Relaxation rate of a birth–death process with self-repressed production

A count n = 0, 1, 2, … rises by one at rate b(n) = 0.5n/(n + 6) + 10/(n + 2) (saturating self-activation + self-repressed production) and falls by one at rate d(n) = n (decay). Bound the generator's gap Δ, with no cut-off on n.

Bounds are rounded outwards (lower ones down, upper ones up), and the constant B in Hardy's inequality is rounded up. Percentages come from the printed bounds.

For any observable f, the differences f(n+1) − f(n) decay under a tridiagonal matrix whose row n is −d(n), a(n) = b(n) + d(n+1), −b(n+1). Constants drop out, so its lowest level is Δ. A positive trial vector with successive ratios v(n) gives Chen's Barta-type bound Δ ≥ inf κ(n), κ = a(n) − d(n)/v(n−1) − b(n+1)v(n).
With v = 1, κ = (n⁴ + 18n³ + 120n² + 403n + 654)/[(n + 7)(n + 3)(n + 6)(n + 2)], and runs 109/42, 1.78, 35/24, 1.3, 1.21, 89/77, …. Its infimum is the limit n → ∞, so Δ ≥ 1.
With v = 8/7, κ = (7n⁵ + 178n⁴ + 1671n³ + 7348n² + 18604n + 29760)/[56(n + 7)(n + 3)(n + 6)(n + 2)], and runs 310/147, 257/168, 235/168, 169/120, 1.47, 965/616, …. Its least value is at n = 2, so Δ ≥ 235/168.

From π(n+1)/π(n) = b(n)/d(n+1), the equilibrium π runs 0.0357, 0.1784, 0.3037, 0.2658, 0.1440, 0.0537, 0.0148, 0.0032, …, with median 2. Hardy's inequality gives Δ ≥ 1/(4B), where B is the largest product of a tail's probability and the resistance Σ1/(πb) between it and the median. From the unrounded π, the largest on each side are 0.2141 × 1.646 for n ≤ 1 and 0.2164 × 2.991 for n ≥ 4. So Δ ≥ 1/(4 × 0.648) ≥ 0.385.

To force κ ≥ x, take p(n) = b(n+1)v(n) from the pivots p(n) = a(n) − x − b(n)d(n)/p(n−1):
n | b | d | a | p at x = 1.47, rounded down | at 1.48, up
0 | 5 | 0 | 6 | 4.53 | 4.52
1 | 143/42 | 1 | 227/42 | 3.183 | 3.172
2 | 2.625 | 2 | 5.625 | 2.505 | 2.49
3 | 13/6 | 3 | 37/6 | 2.101 | 2.077
4 | 28/15 | 4 | 103/15 | 1.842 | 1.792
5 | 255/154 | 5 | 1179/154 | 1.691 | 1.556
6 | 1.5 | 6 | 8.5 | 1.707 | 1.236
7 | 323/234 | 7 | 2195/234 | – | 0.08288
8 | 9/7 | 8 | 72/7 | – | −115.2
As p(6) ≥ (6/5)b(7), continue with v = 6/5. Then κ(7 + j) − 1.47 ≥ (50j⁵ + 2479j⁴ + 47064j³ + 421175j² + 1742512j + 2624820)/[300(j + 14)(j + 10)(j + 9)(j + 13)] ≥ 0, so Δ ≥ 1.47. The pivot −115.2 shows that a finite block has a level at or below 1.48, so Δ ≤ 1.48.

The same two tests, with x optimized:
pivots kept | tail v | Δ ≥ | Δ ≤ | width over the best upper bound | seconds
2 | 9/8 | 1.399 | 3.84 | 165% | 0.2
3 | 7/6 | 1.417 | 2.64 | 83% | 0.2
5 | 10/9 | 1.4710 | 1.69 | 15% | 0.2
6 | 11/10 | 1.4734 | 1.549 | 5.1% | 0.3
8 | 11/10 | 1.47504 | 1.4799 | 0.33% | 0.2
9 | 11/10 | 1.47521 | 1.47608 | 0.059% | 0.2
11 | 21/20 | 1.47526 | 1.47528 | 0.0014% | 0.3

So 1.47526 ≤ Δ ≤ 1.47528, a width of 0.0014% of the upper bound. Hardy reaches 26% of that bound, and v = 8/7 reaches 95%. The test function n has ⟨b⟩/Var n ≈ 2.54/1.69, about 1.02 times that bound (uncertified).